Finite-size gap criteria for a spin-2 chain with a deformed double valence bond

On an infinite chain with the spin-2 states |2⟩, |1⟩, |0⟩, |−1⟩, |−2⟩, Ω has amplitudes ⋯A(s₁)A(s₂)⋯, where
A(2) = [[0,0,9], [0,0,0], [0,0,0]]
A(1) = [[0,1,0], [0,0,−1], [0,0,0]]
A(0) = [[1,0,0], [0,−1,0], [0,0,1]]
A(−1) = [[0,0,0], [−1,0,0], [0,1,0]]
A(−2) = [[0,0,0], [0,0,0], [1,0,0]]
In H = Σhᵢ, each h projects 2 adjacent sites on the kernel of their density matrix in Ω. Bound the bulk gap Δ.

All bounds are rounded outwards (lower ones down, upper ones up).

The entries of A(s₁)A(s₂) give the 2-site states that occur in Ω:
(1,1): 9|2,−2⟩ − |1,−1⟩ + |0,0⟩
(1,2): 9|2,−1⟩ − |1,0⟩ + |0,1⟩
(1,3): 9|2,0⟩ − |1,1⟩ + 9|0,2⟩
(2,1): −|1,−2⟩ + |0,−1⟩ − |−1,0⟩
(2,2): −|1,−1⟩ + |0,0⟩ − |−1,1⟩
(2,3): −|1,0⟩ + |0,1⟩ − 9|−1,2⟩
(3,1): |0,−2⟩ − |−1,−1⟩ + |−2,0⟩
(3,2): |0,−1⟩ − |−1,0⟩ + |−2,1⟩
(3,3): |0,0⟩ − |−1,1⟩ + 9|−2,2⟩
They span 9 of 25 dimensions. Products of length 2 span all 3×3 matrices and 3 sites have exactly 9 zero-energy states. So on any longer stretch those differ only by their end indices, and Ω is the infinite chain's only one. The range of h is the orthogonal complement, spanned by these vectors:
|2,2⟩; |2,1⟩; |1,2⟩; |−1,−2⟩; |−2,−1⟩; |−2,−2⟩
|2,0⟩ − |0,2⟩; |2,0⟩ + 9|1,1⟩
|1,0⟩ + |0,1⟩; |2,−1⟩ + 4|1,0⟩ − 5|0,1⟩ − |−1,2⟩
|2,−2⟩ − 9|0,0⟩ − 9|−1,1⟩; 9|1,−1⟩ + 9|0,0⟩ − |−2,2⟩
|0,−1⟩ + |−1,0⟩; |1,−2⟩ + |0,−1⟩ − |−2,1⟩
|0,−2⟩ + |−1,−1⟩; |0,−2⟩ − |−2,0⟩

H² is H plus anticommutators, and only those of overlapping terms can be negative. Projectors obey {h₁,h₂} ≥ −c(h₁ + h₂), where c² is the largest eigenvalue x < 1 of h₁h₂. Its distinct blocks with such an x above 0:
On the 5 states connected to |2,2,0⟩ h₁ and h₂ have ranks 4 and 4; (26569x − 6561)(x − 1)³ = 0; x = 0.247
On the 10 states connected to |2,2,−1⟩ h₁ and h₂ have ranks 7 and 7; x = 0.965
On the 15 states connected to |2,2,−2⟩ h₁ and h₂ have ranks 9 and 9; x = 0.723
On the 18 states connected to |2,1,−2⟩ h₁ and h₂ have ranks 10 and 10; x = 0.501
On the 19 states connected to |2,0,−2⟩ h₁ and h₂ have ranks 10 and 10; x = 0.503
On the 18 states connected to |2,−1,−2⟩ h₁ and h₂ have ranks 10 and 10; x = 0.819
On the 15 states connected to |2,−2,−2⟩ h₁ and h₂ have ranks 9 and 9; x = 0.822
On the 10 states connected to |1,−2,−2⟩ h₁ and h₂ have ranks 7 and 7; (x − 1)⁴(225x³ − 166x² + 29x − 1) = 0; x = 0.496
On the 5 states connected to |0,−2,−2⟩ h₁ and h₂ have ranks 4 and 4; (9x − 1)(x − 1)³ = 0; x = 1/9
So c ≤ 0.983: H² ≥ (1 − 2c)H has coefficient −0.966 and fails.

Finite-size criteria. Let εₘ be the least nonzero level of m consecutive terms. Here ε₄ ≥ 0.0195, so for weights wⱼ the translates of (Σwⱼhⱼ)² sum to at least ε₄(Σwⱼ)²H/4, by Cauchy–Schwarz. That sum counts the products of terms n apart with weight qₙ = Σwⱼwⱼ₊ₙ. Compared with q₁H², it lacks only products of commuting terms, which are ≥ 0, and h² = h bounds its excess.
Knabe's flat weights: w = (1, 1, 1, 1), q = (4, 3, 2, 1), so 3H² + H ≥ (4²/4)·0.0195H, which is empty unless ε₄ > 1/4.
Gosset and Mozgunov's j(m + 1 − j): w = (2, 3, 3, 2), q = (26, 21, 12, 4), so 21H² + 5H ≥ (10²/4)·0.0195H, which is empty unless ε₄ > 1/5.

The transfer map E(X) = ΣA(s)XA(s)ᵀ is [[1,1,81], [1,1,1], [1,1,1]] on X₁₁,X₂₂,X₃₃, [[−1,−1], [−1,−1]] on X₁₂,X₂₃ (likewise transposed) and 1 on X₁₃ (likewise transposed). From (x + 2)²x³(x − 1)²(x² − 3x − 80) = 0 its top eigenvalue is λ = (3 + √329)/2, with left eigenvector L = diag(1, 1, 8.569) and right R = diag(1, 0.1167, 0.1167). The next in modulus is −7.57, so the correlation length is 3.00.

One site has density matrix [[0.423,0,0,0,0], [0,0.010,0,0,0], [0,0,0.095,0,0], [0,0,0,0.089,0], [0,0,0,0,0.383]]. A single mode Σₓe^(ikx)(Oₓ − ⟨O⟩)Ω is orthogonal to Ω, so Δ is at most its energy f/S, where f and S are the Fourier sums over all x of ⟨O₀†HOₓ⟩ and of the connected Cₓ = ⟨O₀†Oₓ⟩. Cₓ and S come from unrounded values. The 9 best distinct bounds from Sᶻ and the |s⟩⟨t|, with k the best multiple of π/2 or π/3 for each O:
O | ⟨O⟩ | C₀, C₁, C₂ | f | k | S | Δ ≤
Sᶻ | 0 | 3.32, −2.89, 2.11 | 0.374 − 0.374 cos k | π | 24.0 | 0.0312
|2⟩⟨2| | 0.423 | 0.244, −0.179, 0.128 | 0.0477 − 0.0397 cos k | π | 1.50 | 0.0583
|2⟩⟨1| | 0 | 0.0104, 0, 0.00378 | 0.002271 + 0.0009578 cos k | π | 0.01976 | 0.0665
|0⟩⟨0| | 0.0946 | 0.0857, 0, 0 | 0.1125 − 0.05882 cos k | 0 | 0.08566 | 0.627
|0⟩⟨−1| | 0 | 0.0894, −0.00846, 0.00428 | 0.1042 + 0.01778 cos k | π | 0.1169 | 0.740
|−1⟩⟨0| | 0 | 0.0946, −0.00846, 0.00428 | 0.0977 − 0.00535 cos k | π | 0.122 | 0.845
|−1⟩⟨−1| | 0.0894 | 0.0814, 0.0282, 0.0000195 | 0.0666 + 0.0412 cos k | 0 | 0.138 | 0.782
|−1⟩⟨−2| | 0 | 0.383, 0, 0.00343 | 0.06519 + 0.02899 cos k | π | 0.3915 | 0.0925
|−2⟩⟨−2| | 0.383 | 0.236, −0.147, 0.131 | 0.05729 − 0.02416 cos k | π | 1.453 | 0.0561
Optimizing a plane wave of one tensor B that replaces the A's on 1, 2, 3 sites (36, 180, 900 parameters, 4 s) gives Δ ≤ 0.0305, 0.0278, 0.0270 at k = π.

The lower bounds from each length follow, but no length makes a finite-size criterion positive. A semidefinite program also looks for a γ for which H² − γH splits into positive m-term pieces and positive distant products, so Δ ≥ γ.
m | largest matrix | εₘ ≥ | unknowns in the program | γ | seconds
2 | 19 | 0.0176 | 21 | fails (≈ −0.62) | 0.03
3 | 85 | 0.0209 | 768 | fails (≈ −0.046) | 0.6
4 | 381 | 0.0195 | – | not run | 0.4

So Δ ≤ 0.0270, and none of these lower bounds is positive.